Carrying a lower bound's operators from one molecule to another: 5 electrons in 4 orbitals of CoF(CO)₃⁻

CoF(CO)₃⁻, tetrahedral at the metal. Bond lengths in Å: Co–C5 1.79; C5–O6 1.15. We keep 5 electrons in 4 localized ROHF/6-31G orbitals of the doublet, and freeze the other 74. Filled in the mean field: 1 = π(C5–O6), 2 = d(Co). Half filled: 3 = d′(Co). Empty: 4 = π*(Co–C5–O6).

Let a_p and b_p remove an up and a down electron from orbital p, and E_pq = a_p†a_q + b_p†b_q. Then H = Σ h_pq E_pq + ½ Σ (pq|rs) (E_pq E_rs − δ_qr E_ps) is defined by these rounded integrals, with h_pq = h_qp and (pq|rs) = (qp|rs) = (rs|pq). Any others are set to zero. That can drop small repulsion integrals, apart from their mean field, which we add to h. With that and the rounding, this H is only a model of the active space. Energies are in millihartree.
h11 = −1719, h22 = −2245, h33 = −2273, h44 = −1510, h14 = 46, h23 = 11
(11|11) = 649, (11|22) = 210, (11|33) = 197, (11|44) = 443, (22|22) = 769, (22|33) = 771, (22|44) = 363, (33|33) = 905, (33|44) = 362, (44|44) = 486
(14|14) = 110, (23|23) = 31, (24|24) = 7, (34|34) = 6
(11|14) = 133, (11|23) = 5, (22|14) = −60, (22|23) = −10, (33|14) = −61, (33|23) = −11, (44|14) = −21, (44|23) = 2
(12|24) = −2, (13|34) = −2

E₀ is the lowest energy of this finite-basis H for N↑ = 3 up and N↓ = 2 down electrons. Write u_p = a_p†a_p and d_p = b_p†b_p for the occupations. ⟨H⟩ is linear in the moments, the expectation values of normal-ordered products, which make up the reduced density matrices (RDMs). As H is real, we can take the state to be real, so that a product and its adjoint have the same moment. Minimizing ⟨H⟩ over all values of the moments that meet a chosen set of necessary conditions is a semidefinite program, and gives a lower bound (the variational 2-RDM method, or bootstrap).

The N-representability conditions that we impose are:
- Sum rules: ⟨(N↑ − 3)X⟩ = ⟨(N↓ − 2)X⟩ = 0, where X is 1, a_p†a_q or b_p†b_q.
- Box bounds: a product of occupations has a moment between 0 and 1, and any other moment is within ±0.5.
- ⟨A†A⟩ ≥ 0 for each single operator A that is a product of one or two creators or annihilators.
- The square O†O has ⟨O†O⟩ ≥ 0 for every real combination O of the operators in a chosen basis, so that their moment matrix ⟨A†B⟩ is positive semidefinite. It has a block for each way of changing N↑ and N↓: a†a (with b†b and 1), a†b, b†a, aa, ba, bb, a†a†, a†b†, b†b†, a, b, a† and b†. Complete blocks give the P (pair), Q (hole pair) and G (particle–hole) conditions.

This H is small enough to diagonalize, so we do that first. To make a trial state, we take the main kets of the exact lowest state, and optimize and round their amplitudes. This trial state, which we don't normalize, gives an upper bound. In its kets, pq creates the singlet pair a_p†b_q† + a_q†b_p†, pp creates a_p†b_p†, and a lone p creates a_p†.
ψ = 100|11 22 3⟩ − 10|22 44 3⟩ − 3|14 22 3⟩
Its energy is U ≈ −6049.023, and its correlation energy, counted from its first ket, is 11.0. The orbitals hold 1.98, 2.00, 1.00 and 0.02 electrons. By the gap we mean U minus the lower bound, and by a gain or loss a rise or fall of the lower bound. We also solve with complete blocks beforehand, and use that bound and E₀ to judge our progress and decide when to stop.

We start with these operators in the basis:
Complete blocks: a†a†, a†b†, b†b†
The bound is then −6053.85.

At each step we look for single operators or small groups that would rule out the current minimizer, and shortlist them, mainly by cheap estimates that use ψ. We try each candidate by solving again, and keep the one that raises the bound most per operator. Those that we show or work through are picked afterwards: the winner, and a sample that favours large gains and violations. Choices are made before rounding, and ties or very near ties are broken arbitrarily. Gains, losses and computed bounds follow from the rounded gaps, so a very small gain or loss shows as zero. Moments, matrix entries, weights and other diagnostics are each rounded from unrounded values, so they can disagree in the last digits, or show as zero when small. Numbers are computed in floating point unless they are called proved. Proved bounds are rounded outwards, and the windows between them come from the printed numbers, as do percentages. By the minimizer we mean the optimal moments, taken near their analytic centre if they aren't unique.

In tables, O combines the new operators, and perhaps some already in the basis, so that its square has a negative average at the minimizer.

Steps 1 to 3, showing only what we keep:
step | gap | add | O | ⟨O†O⟩ | in ψ | gain
1 | 4.83 | a1†b3, a4†b3 | a1†b3 + a4†b3 | −0.14 | 0 | 3.38
2 | 1.451 | a1†b4, a4†b1 | a1†b4 − 0.1 a4†b1 | −0.0038 | 0 | 0.566
3 | 0.885 | a3†b3, a4†b4 | a3†b3 − a4†b4 | −0.23 | 0.001 | 0.603

With 6 operators added, the gap is 0.282. We stop here, and accept this gap against the 0.074 that complete blocks would leave. We try removing each operator in turn, and drop a1†b3, a4†b3, a1†a2†, a1†a4†, a2†a3†, b1†b4†, b2†b3† and b3†b4†, which add little. The gap is then 0.283.

The dual solution is a certificate: it writes ⟨H⟩ as the bound plus nonnegative terms, such as weighted squares. A term's slack is its value in ψ, so the slacks add up to the gap and show where the bound, or ψ, falls short. In a tight certificate, an operator's square can therefore have a large weight only if the operator nearly annihilates ψ. A certificate's split into squares isn't unique, so squares that we quote in different places can come from different splits.

The sum-of-squares certificate for the conditions that we chose, rounded to rational numbers and verified in exact arithmetic, proves E₀ ≥ −6049.307. These are some of its main squares:
weight | operator | slack
913 | a1†b1† + 0.21 a4†b1† + 0.17 a1†b4† + 0.09 a4†b4† | 0.001
446 | a1†b4† + 0.17 a4†b1† − 0.04 a4†b4† + … | <0.0001
274 | a1†b4 − 0.15 a4†b4 − 0.1 a4†b1 + … | 0.0004
15 | b1†b2† + 0.2 b1†b3† − 0.07 b2†b4† | 0.007
To see why a1†b1† and a4†b4† go together, note that a1†b1†|22 44 3⟩ = a4†b4†|11 22 3⟩. These kets have amplitudes −10 and 100 in ψ, so they cancel in a1†b1† + 0.1 a4†b4†. Its square averages to 0 in ψ, against 0.010 for a1†b1† alone.
Note that a1†b4†|14 22 3⟩ = −a4†b4†|11 22 3⟩. These kets have amplitudes −3 and 100 in ψ, so they cancel in a1†b4† − 0.03 a4†b4†. Its square averages to 0 in ψ, against 0.00089 for a1†b4† alone.
Note that a1†b4|22 44 3⟩ = −a4†b1|11 22 3⟩. These kets have amplitudes −10 and 100 in ψ, so they cancel in a1†b4 − 0.1 a4†b1. Its square averages to 0 in ψ, against 0.010 for a1†b4 alone.

With the trial state, we have proved −6049.307 ≤ E₀ ≤ −6049.022, a window of 0.285, or 2.6% of ψ's correlation energy. Our earlier diagonalization gave E₀ ≈ −6049.093, so the lower bound is off by 0.214 and the upper by 0.071.

The next molecule: O₃⁺, the radical cation of ozone (SMILES O=[O+][O-], with its heavy atoms numbered from the left), with its O2–O3 bond stretched from 1.17 to 1.35 Å. It lies in the xy plane. Bond lengths in Å: O1–O2 1.17. We keep 5 electrons in 4 localized ROHF/6-31G* orbitals of the doublet, and freeze the other 18. Filled in the mean field: 1 = πz(O1–O2), 2 = pz(O3). Half filled: 3 = p(O3). Empty: 4 = πz*(O1–O2). We choose molecules whose active orbitals, when localized, have the same pattern of σ and π bonds, if any. We number each one's orbitals to match the last as well as we can, by their integrals and mean-field density, and carry each operator over by those numbers. H now has these integrals:
h11 = −2669, h22 = −3068, h33 = −3085, h44 = −2252, h12 = −131, h14 = 245, h24 = −134
(11|11) = 635, (11|22) = 314, (11|33) = 313, (11|44) = 602, (22|22) = 778, (22|33) = 722, (22|44) = 323, (33|33) = 825, (33|44) = 316, (44|44) = 624
(12|12) = 12, (13|13) = 2, (14|14) = 201, (23|23) = 39, (24|24) = 46, (34|34) = 4
(11|12) = −3, (11|14) = −52, (11|24) = −63, (22|12) = 25, (22|14) = −59, (22|24) = 116, (33|12) = 24, (33|14) = −66, (33|24) = 105, (44|12) = −18, (44|14) = 27, (44|24) = −66
(12|14) = −43, (12|24) = 9, (14|24) = −25, (23|34) = 9

As before, we first diagonalize H, solve with complete blocks, and make a trial state:
ψ = 200|11 22 3⟩ − 51|22 44 3⟩ − 13|12 44 3⟩ − 8|11 44 3⟩ + 5|11 34 2⟩ + 4|14 22 3⟩ − 3|22 34 1⟩
Its energy is U ≈ −9941.520, and its correlation energy, counted from its first ket, is 57. The orbitals hold 1.87, 1.99, 1.00 and 0.14 electrons.

With the same 26 operators, the bound is −10384 and the gap is 442. This is what removing some of them would lose, for the last H and for this one:
operator | loss before | loss now
a1†b4 | 4.28 | 4
a4†b1 | 1.314 | 2
a1†a3† | 0.946 | 2
a2†a4† | 3.00 | 0
a3†a4† | 3.95 | 2
a2†b1† | 46.9 | 259
a2†b2† | 77.9 | 444
a2†b4† | 47.9 | 351
a3†b1† | 45.9 | 111
a4†b1† | 333 | 348

Steps 1 to 3, showing only what we keep:
step | gap | add | O | ⟨O†O⟩ | in ψ | gain
1 | 442 | a2†a3† | a2†a3† − a3†a4† | −1.0 | 0 | 128
2 | 314 | b1†b4† | b1†b2† − b1†b4† | −1.0 | <0.01 | 74
3 | 240.2 | b1a4, b2a4, b4a4 | b4a4 + 0.8 b1a4 − 0.6 b2a4 | −1.0 | 0.07 | 106.3

If a square averages to −v at the minimizer, forcing it up to zero should raise the bound by about kv²/2, where k is its stiffness. A new operator often gains more than that, since it allows other squares too. One extra solve gives the stiffness of every square: 1/k = gᵀ(∇²Φ)⁻¹g, where g is the gradient of that average with respect to the independent moments, and Φ = −μ Σ log det is the interior-point solver's barrier, summed over the blocks and scalar inequalities, at the central path's point with μ = gap/200.

Step 4. The gap is 133.9. We try 22 candidates, and show 8.
Slack in each block or other part of the certificate, leaving out any that rounds to zero: box bounds 1, single operators 5, a†b 2, ba 11, a†b† 114, b†b† 1.
Terms with most slack, taking at most one from each block: the square of a4†b4† − 0.82 a2†b4† − 0.44 a1†b4† + 0.42 a2†b2† + … with weight 93 has 73.
The off-diagonal moments that lower the minimizer's energy most, relative to ψ, are ⟨b1†b4⟩ = −0.16 (0.03 in ψ; coefficient 490 in ⟨H⟩, counting every term with this moment), ⟨b1†b2⟩ = 0.30 (0.02 in ψ; coefficient −262 in ⟨H⟩), ⟨a1†a4⟩ = −0.09 (0.01 in ψ; coefficient 490 in ⟨H⟩) and ⟨b2†b4⟩ = 0.15 (−0.02 in ψ; coefficient −268 in ⟨H⟩).
add | lowest eigenvector of the enlarged matrix | eigenvalue −v | eigenvector's square in ψ | k | kv²/2 | gain
a1†b2 | 0.8 a1†b2 + 0.6 a4†b4 + 0.1 a4†b1 + … | −0.077 | 0.055 | 1600 | 4.7 | 1.6
a2†b2 | 0.7 a4†b4 − 0.6 a2†b2 − 0.4 a1†b4 + 0.1 a4†b1 + … | −0.17 | 0.004 | 880 | 13 | 13.3
a2†b4 | 0.8 a2†b4 + 0.5 a4†b4 + 0.3 a4†b1 + … | −0.25 | 0.070 | 1200 | 38 | 26.2
a2†b4, a4†b2 | 0.6 a2†b4 + 0.5 a4†b4 − 0.5 a4†b2 + 0.3 a4†b1 + … | −0.38 | 0.24 | 940 | 68 | 56.8
b4a1 | 0.6 b4a1 + 0.5 b1a4 − 0.5 b2a4 + 0.4 b4a4 | −0.080 | 0.016 | 1800 | 5.8 | 3.6
b4a2 | 0.6 b4a2 − 0.5 b4a4 + 0.5 b2a4 − 0.4 b1a4 | −0.26 | 0.047 | 1000 | 34 | 25.6
b2†b3† | 0.7 b1†b3† + 0.7 b2†b3† | −0.49 | 0.017 | 270 | 32 | 12.7
b3†b4† | 0.8 b1†b3† + 0.6 b3†b4† | −0.30 | 0.37 | 170 | 7.7 | 5.1
We keep a2†b4 and a4†b2.

Step 5. The gap is 77.1. We try 22 candidates, and show 10.
Terms with most slack: the square of a2†b3† − 0.75 a1†b3† + 0.75 a4†b3† + 0.06 a3†b2† + … with weight 50 has 30; the square of a2†b4 − 0.63 a1†b4 + 0.41 a4†b4 − 0.38 a4†b2 + … with weight 188 has 16; the square of b4a4 + 0.81 b1a4 − 0.33 b2a4 with weight 161 has 10.
Off the diagonal, the energy is lowered most by ⟨b1†b2⟩ = 0.27 (0.02 in ψ; coefficient −262 in ⟨H⟩), ⟨a1†a4⟩ = −0.12 (0.01 in ψ; coefficient 490 in ⟨H⟩) and ⟨d3a2†a4⟩ = −0.27 (0.00 in ψ; coefficient 210 in ⟨H⟩).
add | eigenvector | −v | in ψ | k | kv²/2 | gain
a2†a4, b2†b1, d4 | 0.8 b2†b1 − 0.5 d4 + 0.4 a2†a4 | −0.28 | 0.008 | 550 | 22 | 9.1
b1†b2, d4 | 0.8 b1†b2 − 0.6 d4 | −0.16 | 0.050 | 350 | 4.5 | 2.9
a1†b1 | 0.6 a2†b4 − 0.6 a1†b1 + 0.3 a4†b4 − 0.2 a1†b4 + … | −0.081 | 0.055 | 1500 | 4.9 | 5.7
b1a1, b2a1, b4a1 | 0.6 b4a4 + 0.5 b1a4 + 0.4 b4a1 + 0.3 b1a1 + … | −0.13 | 0.068 | 1600 | 14 | 16.6
b1a1, b4a1 | 0.6 b4a4 + 0.6 b1a4 + 0.4 b4a1 − 0.3 b2a4 + … | −0.11 | 0.019 | 1700 | 10 | 12.7
b1a1, b4a1, b4a2 | 0.6 b4a4 + 0.5 b1a4 + 0.4 b4a1 − 0.3 b2a4 + … | −0.15 | 0.012 | 1900 | 21 | 21.4
b4a1, b4a2 | 0.6 b4a4 + 0.5 b1a4 + 0.4 b4a1 − 0.4 b2a4 + … | −0.12 | 0.022 | 2300 | 17 | 19.2
b4a2 | 0.6 b4a4 + 0.6 b1a4 − 0.4 b4a2 − 0.3 b2a4 | −0.063 | 0.034 | 2000 | 4.0 | 7.7
b4b1, b4b2 | 0.7 b4b1 − 0.7 b4b2 | −0.36 | 0.017 | 360 | 23 | 16.8
b2†b3† | 0.7 b1†b3† + 0.7 b2†b3† | −0.36 | 0.017 | 360 | 23 | 16.8
We keep b2†b3†, which puts a pair into pz(O3) and p(O3). Since b2†b3† puts an electron into the nearly full pz(O3), it nearly annihilates ψ, and its square averages to only 0.0060 there. The new certificate has b2†b3† in the square of b2†b3† + 0.22 b1†b3†, with weight 251, and its cross terms with b2†b3† supply −111 of the coefficient −262 of ⟨b1†b2⟩ in ⟨H⟩.

Step 6. The gap is 60.3. We try 22 candidates, and show 8.
(a) The minimizer has ⟨d3⟩ = 0.582 (0.00 in ψ), ⟨d2⟩ = 0.552, ⟨d4⟩ = 0.27, ⟨d2d3⟩ = 0.134, ⟨d3d4⟩ = 0.27, ⟨b2†b4⟩ = 0.02 and ⟨d3b2†b4⟩ = −0.19. For O = b2†b3† − 0.4 b3†b4†,
⟨O†O⟩ = [1 − ⟨d2⟩ − ⟨d3⟩ + ⟨d2d3⟩] + 0.16[1 − ⟨d3⟩ − ⟨d4⟩ + ⟨d3d4⟩] − 0.8[⟨b2†b4⟩ − ⟨d3b2†b4⟩] = 0.000 + 0.067 − 0.168 = −0.101, against 0.17 in ψ.
Adding b3†b4† would give the enlarged matrix the lowest eigenvalue −0.13, whose eigenvector's square has stiffness 330, which suggests a gain of 2.8. It gains 4.1.
(b) The minimizer has ⟨d1⟩ = 0.59 (0.93 in ψ), ⟨u2d4⟩ = 0.25 (0.07 in ψ), ⟨b1†b4⟩ = −0.06 (0.03 in ψ; coefficient 490 in ⟨H⟩), ⟨u2d1⟩ = 0.56 and ⟨u2b1†b4⟩ = 0.08. For O = a2†b1 + a2†b4,
⟨O†O⟩ = [⟨d1⟩ − ⟨u2d1⟩] + [⟨d4⟩ − ⟨u2d4⟩] + 2[⟨b1†b4⟩ − ⟨u2b1†b4⟩] = 0.03 + 0.02 − 0.28 = −0.23, against 0.007 in ψ.
Adding a2†b1 would give eigenvalue −0.16 and stiffness 340, so we expect 4.4. It gains 6.1.
Gains from other candidates: a2†a4 and b2†b1 → 0.8; a2†b2 → 7.2; b1a1 → 7.2; b4a1 and b4a2 → 18.7; b2b1 and b4b1 → 2.3; b2b1 and b4b2 → 0.6.
We keep b4a1 and b4a2. The new certificate has b4a2 in the square of b4a4 + 0.55 b1a4 − 0.34 b2a4 − 0.33 b4a2 + …, with weight 183, and its cross terms with b4a2 supply 42 of the coefficient 92 of ⟨a2†b4†b2a4⟩ in ⟨H⟩.

With 10 operators added, the gap is 41.6. We stop here to keep the program small. We try removing each operator in turn, and drop a3†b3 and a2†a4†, which add little. The gap is then 42.1.

The sum-of-squares certificate for the conditions that we chose, rounded to rational numbers and verified in exact arithmetic, proves E₀ ≥ −9983.6. These are some of its main squares:
weight | operator | slack
490 | a1†b1† + 0.35 a4†b4† − 0.09 a2†b4† − 0.09 a4†b2† + … | 3.7
251 | a2†b4 − 0.24 a4†b2 + 0.22 a4†b4 + 0.09 a4†b1 + … | 9.9
187 | b4a4 + 0.55 b1a4 − 0.34 b2a4 − 0.32 b4a2 + … | 11.7
124 | a1†b4 − 0.25 a4†b1 − 0.21 a4†b4 + 0.19 a4†b2 | 2.1
Note that a1†b1†|22 44 3⟩ = a4†b4†|11 22 3⟩. These kets have amplitudes −51 and 200 in ψ, so they cancel in a1†b1† + 0.26 a4†b4†. Its square averages to 0.00002 in ψ, against 0.060 for a1†b1† alone.

With the trial state, we have proved −9983.6 ≤ E₀ ≤ −9941.5, a window of 42.1, or 74% of ψ's correlation energy. Our earlier diagonalization gave E₀ ≈ −9941.6, so the lower bound is off by 42.0 and the upper by 0.1.

The next molecule: C₃H₄O₂⁺, the radical cation of propiolactone (SMILES O=C1CCO1, with its heavy atoms numbered from the left), with its C3–H6 and C3–H7 bonds stretched from 1.09 to 1.50 Å. Its heavy atoms lie in the xy plane. Bond lengths in Å: O1–C2 1.16. We keep 5 electrons in 4 localized ROHF/6-31G* orbitals of the doublet, and freeze the other 32. Filled in the mean field: 1 = pz(O5), 2 = πz(O1–C2). Half filled: 3 = p(O1) + p(C3). Empty: 4 = πz*(O1–C2). H now has these integrals:
h11 = −2325, h22 = −2712, h33 = −2561, h44 = −2038, h12 = −35, h14 = 28, h24 = −122
(11|11) = 696, (11|22) = 262, (11|33) = 270, (11|44) = 420, (22|22) = 703, (22|33) = 600, (22|44) = 473, (33|33) = 633, (33|44) = 423, (44|44) = 547
(12|12) = 7, (13|13) = 2, (14|14) = 80, (23|23) = 28, (24|24) = 103, (34|34) = 9
(11|12) = −9, (11|14) = 121, (11|24) = −58, (22|12) = −10, (22|14) = −63, (22|24) = 124, (33|12) = −11, (33|14) = −43, (33|24) = 106, (44|12) = 17, (44|14) = −47, (44|24) = −39
(12|14) = −15, (12|24) = −20, (13|23) = −2, (14|24) = 4, (23|34) = 12

As before, we first diagonalize H, solve with complete blocks, and make a trial state:
ψ = 500|11 22 3⟩ − 40|11 44 3⟩ − 30|22 44 3⟩ + 14|11 34 2⟩ − 6|14 22 3⟩ − 3|11 24 3⟩
Its energy is U ≈ −8505.620, and its correlation energy, counted from its first ket, is 13.6. The orbitals hold 1.99, 1.99, 1.00 and 0.02 electrons.

With the same 34 operators, the bound is −8513.20 and the gap is 7.58. This is what removing some of them would lose, for the last H and for this one:
operator | loss before | loss now
a4†b4 | 16.8 | 1.89
b4a2 | 12.4 | 0.52
a1†a3† | 17.3 | 21.89
a2†b1† | 209.7 | 172.5
a2†b2† | 175.0 | 102.2
a4†b2† | 90.1 | 60.1
a4†b3† | 37.3 | 20.32
a4†b4† | 82.1 | 17.12
b1†b2† | 105.1 | 133.9

Step 1. The gap is 7.58. We try 22 candidates, and show 9.
Terms with most slack: the square of a2†b2† + 0.36 a3†b3† + 0.25 a1†b1† − 0.23 a4†b2† + … with weight 222 has 1.7; the square of a2†b4 − 0.16 a4†b2 − 0.12 a4†b4 − 0.04 a1†b4 + … with weight 290 has 1.5; the square of b1a4 − 0.55 b4a2 − 0.4 b2a4 + 0.37 b4a4 + … with weight 54 has 0.6.
add | eigenvector | −v | in ψ | k | kv²/2 | gain
a2†a4, d3, d4 | 0.7 a2†a4 − 0.6 d4 + 0.5 d3 | −0.0067 | 0.0047 | 13000 | 0.29 | 0.49
a3†a4, b3†b4 | 0.7 b3†b4 + 0.7 a3†a4 | −0.037 | 0.0070 | 300 | 0.21 | 0.28
a1†b1 | 0.7 a1†b1 − 0.5 a4†b4 − 0.5 a2†b4 + 0.2 a1†b4 + … | −0.0029 | 0.00006 | 9600 | 0.04 | 0.16
a2†b1 | 0.7 a2†b1 − 0.6 a1†b4 + 0.4 a4†b4 + 0.3 a2†b4 + … | −0.0030 | 0.0029 | 40000 | 0.18 | 0.70
a2†b2 | 0.7 a4†b4 − 0.7 a2†b2 + 0.2 a1†b4 + 0.2 a2†b4 + … | −0.0021 | 0.0024 | 38000 | 0.08 | 0.31
a3†b3 | 0.7 a3†b3 − 0.7 a4†b4 − 0.08 a4†b2 + 0.06 a2†b4 + … | −0.040 | 0.0014 | 320 | 0.26 | 0.67
b1a1 | 0.7 b1a4 − 0.5 b4a2 + 0.4 b4a4 + 0.03 b1a1 + … | −0.00092 | 0.0052 | 110000 | 0.05 | 0.07
b2b1, b4b1 | b4b1 + 0.05 b2b1 | −0.0024 | 0.0066 | 63000 | 0.18 | 0.35
b3†b4† | b2†b3† − 0.3 b1†b3† + 0.05 b3†b4† | −0.0026 | 0.0067 | 47000 | 0.16 | 0.36
We keep a2†b1, which moves an electron from pz(O5) to πz(O1–C2) and flips its spin. Since a2†b1 puts an electron into the nearly full πz(O1–C2), it nearly annihilates ψ, and its square averages to only 0.0064 there. The new certificate has a2†b1 in the square of a1†b4 − 0.46 a2†b1 − 0.07 a2†b4 − 0.06 a4†b1 + …, with weight 470, and its cross terms with a2†b1 supply 32 of the coefficient 56 of ⟨b1†b4⟩ in ⟨H⟩.

Step 2. The gap is 6.88. We try 22 candidates, and show 10.
(a) The minimizer has ⟨d1⟩ = 0.95 (1.00 in ψ) and ⟨d2⟩ = 0.962 (0.992 in ψ). For A = a2†b1 and B = a1†b2,
⟨A†A⟩ = ⟨d1⟩ − ⟨u2d1⟩ = 0.001
⟨A†B⟩ = −⟨a1†b1†b2a2⟩ = −0.0065, ⟨B†B⟩ = ⟨d2⟩ − ⟨u1d2⟩ = 0.002
So O = A + 0.9B has ⟨O†O⟩ = −0.0091, against 0.00082 in ψ.
Adding a1†b2 would give eigenvalue −0.0059 and stiffness 49000, so we expect 0.85. It gains 1.67.
(b) The minimizer has ⟨a3†b4†b3a4⟩ = −0.034 (0.00 in ψ; coefficient 18 in ⟨H⟩), ⟨d3d4⟩ = 0.028 (0.000 in ψ), ⟨u4⟩ = 0.030, ⟨d3⟩ = 0.06, ⟨d4⟩ = 0.028, ⟨u3u4⟩ = 0.028 and ⟨a3†b3†b4a4⟩ = −0.02. For O = a3†a4 + 0.9 b3†b4 + 0.3 b4†b3,
⟨O†O⟩ = [⟨u4⟩ − ⟨u3u4⟩] + 0.81[⟨d4⟩ − ⟨d3d4⟩] + 0.09[⟨d3⟩ − ⟨d3d4⟩] + 1.8⟨a3†b4†b3a4⟩ + 0.6⟨a3†b3†b4a4⟩ = 0.002 + 0.000 + 0.003 − 0.061 − 0.012 = −0.068, against 0.012 in ψ.
Adding a3†a4, b3†b4 and b4†b3 would give eigenvalue −0.037 and stiffness 380, so we expect 0.26. They gain 0.34.
Gains from other candidates: a2†a4, d3 and d4 → 0.50; a3†a4 and b3†b4 → 0.30; a3†a4 and b4†b3 → 0.09; a4†a2, b2†b4 and d3 → 0.16; a3†b3 → 0.62; b2b1 and b4b1 → 0.34; b2b1, b4b1 and b4b2 → 0.37; b3†b4† → 0.37.
We keep a1†b2, which moves an electron from πz(O1–C2) to pz(O5) and flips its spin. The new certificate has a1†b2 in the square of a1†b2 + 0.91 a2†b1 + 0.48 a2†b4 + 0.32 a4†b4 + …, with weight 230.

Step 3. The gap is 5.21. We try 22 candidates, and show 9.
Terms with most slack: the square of a2†b4 − 0.14 a4†b2 − 0.11 a2†b1 − 0.09 a4†b4 + … with weight 415 has 1.5; the square of a3†b3† + 0.85 a1†b1† + 0.76 a2†b2† − 0.73 a1†b2† + … with weight 72 has 0.7; the square of b2†b3† − 0.37 b1†b3† with weight 66 has 0.5.
(a) The minimizer has ⟨a3†b4†b3a4⟩ = −0.034 (0.001 in ψ; coefficient 18 in ⟨H⟩), ⟨u3d3⟩ = 0.058 (0.00 in ψ), ⟨d3⟩ = 0.059, ⟨d4⟩ = 0.027 and ⟨u4d4⟩ = 0.020. For O = a3†b3 − 0.9 a4†b4,
⟨O†O⟩ = [⟨d3⟩ − ⟨u3d3⟩] + 0.81[⟨d4⟩ − ⟨u4d4⟩] + 1.8⟨a3†b4†b3a4⟩ = 0.001 + 0.006 − 0.061 = −0.054, against 0.0035 in ψ.
Adding a3†b3 would give eigenvalue −0.036 and stiffness 480, so we expect 0.31. It gains 0.58.
(b) The minimizer has ⟨d2⟩ = 0.964 (0.992 in ψ) and ⟨d1⟩ = 0.95 (1.00 in ψ). For A = a2†b2, B = a2†b1 and C = a1†b2,
⟨A†A⟩ = ⟨d2⟩ − ⟨u2d2⟩ = 0
⟨A†B⟩ = ⟨b1†b2⟩ − ⟨u2b1†b2⟩ = −0.0031, ⟨B†B⟩ = ⟨d1⟩ − ⟨u2d1⟩ = 0.004
⟨A†C⟩ = −⟨d2a1†a2⟩ = −0.0018, ⟨B†C⟩ = −⟨a1†b1†b2a2⟩ = −0.0037, ⟨C†C⟩ = ⟨d2⟩ − ⟨u1d2⟩ = 0.004
So O = A + 0.8B + 0.6C has ⟨O†O⟩ = −0.0067, against 0.0010 in ψ.
Adding a2†b2 would give eigenvalue −0.0049 and stiffness 47000, so we expect 0.56. It gains 0.96.
(c) The minimizer has ⟨d3⟩ = 0.06 (0.00 in ψ). For A = b2†b3† and B = b3†b4†,
⟨A†A⟩ = 1 − ⟨d2⟩ − ⟨d3⟩ + ⟨d2d3⟩ = 0
⟨A†B⟩ = ⟨b2†b4⟩ − ⟨d3b2†b4⟩ = −0.051, ⟨B†B⟩ = 1 − ⟨d3⟩ − ⟨d4⟩ + ⟨d3d4⟩ = 0.94
So O = A + 0.05B has ⟨O†O⟩ = −0.0028, against 0.0066 in ψ.
Adding b3†b4† would give eigenvalue −0.0031 and stiffness 44000, so we expect 0.21. It gains 0.43.
Gains from other candidates: a2†a4, d1 and d2 → 0.26; a3†a4 and b3†b4 → 0.29; a3†a4 and b4†b3 → 0.09; a4†a2, b2†b4 and d3 → 0.05; a4†a3 and b3†b4 → 0.04; b2b1 and b4b1 → 0.40.
We keep a2†b2, which flips the spin in πz(O1–C2). The new certificate has a2†b2 in the square of a2†b2 − a2†b4 + 0.57 a1†b2 − 0.33 a4†b4 + …, with weight 170, and its cross terms with a2†b2 supply 112 of the coefficient 206 of ⟨a2†b4†b2a4⟩ in ⟨H⟩.

Step 4. The gap is 4.25. We try 22 candidates.
Slack by part: box bounds 0.41, single operators 0.94, a†b 1.48, a†b† 0.98, b†b† 0.44.
As a check, we then solve for each operator not yet in block a†b, with these gains: a1†b1 → 0.50; a1†b3 → 0.00; a2†b3 → 0.00; a3†b1 → 0.00; a3†b2 → 0.00; a3†b3 → 0.54; a3†b4 → 0.00; a4†b3 → 0.00.
And for each not yet in block ba: b1a1 → 0.00; b2a1 → 0.00; b3a1 → 0.00; b1a2 → 0.00; b2a2 → 0.00; b3a2 → 0.00; b1a3 → 0.00; b2a3 → 0.00; b3a3 → 0.01; b4a3 → 0.00; b3a4 → 0.00.
And for each not yet in block b†b†: b3†b4† → 0.43.
The best of these is also the best of our candidates. We keep a3†b3, which flips the spin in p(O1) + p(C3).

Steps 5 to 7, showing only what we keep:
step | gap | add | O | ⟨O†O⟩ | in ψ | gain
5 | 3.71 | a1†b1 | a1†b1 − 0.8 a4†b4 − 0.5 a2†b4 | −0.012 | 0.0006 | 0.52
6 | 3.19 | a4†a2, d1, d2, b2†b4 | b2†b4 + 0.6 d2 − 0.5 d1 + 0.14 a4†a2 | −0.014 | 0.011 | 1.64
7 | 1.549 | a2†a4 | b2†b4 + 0.9 a2†a4 + 0.9 d2 − 0.87 d1 + 0.1 a4†a2 | −0.010 | 0.010 | 0.525

With 10 operators added, the gap is 1.024. We stop here to keep the program small. We try removing each operator in turn, and drop b4a1, b4a2, b1a4, b2a4, b4a4 and a1†b3†, which add little. The gap is then 1.025.

The sum-of-squares certificate for the conditions that we chose, rounded to rational numbers and verified in exact arithmetic, proves E₀ ≥ −8506.646. These are some of its main squares:
weight | operator | slack
700 | a1†b1† + 0.44 a2†b2† + 0.24 a4†b1† + 0.1 a1†b4† + … | 0.01
503 | a2†b4 − 0.33 a2†b2 + 0.28 a4†b4 − 0.09 a1†b4 + … | 0.03
366 | a1†b2 + 0.82 a2†b1 + 0.27 a2†b2 − 0.12 a1†b1 + … | 0.01
170 | b2†b4 + 0.63 d2 − 0.6 d1 + 0.45 a2†a4 + … | 0.70
Note that d2|11 22 3⟩ = d1|11 22 3⟩. So this ket of ψ is annihilated by d2 − d1. Its square averages to 0.012 in ψ, against 1.0 for d2 alone.

With the trial state, we have proved −8506.646 ≤ E₀ ≤ −8505.620, a window of 1.026, or 7.5% of ψ's correlation energy. Our earlier diagonalization gave E₀ ≈ −8505.629, so the lower bound is off by 1.017 and the upper by 0.009.

Here is a summary, with the gap that each H has if we give it the final basis, or complete blocks:
molecule | gap at first | added | dropped | kept | gap then | with the final basis | with complete blocks
1 | 4.83 | 6 | 8 | 26 | 0.283 | 6.22 | 0.074
2 | 442 | 10 | 2 | 34 | 42.1 | 163.1 | 0.175
3 | 7.58 | 10 | 6 | 38 | 1.025 | 1.025 | 0.081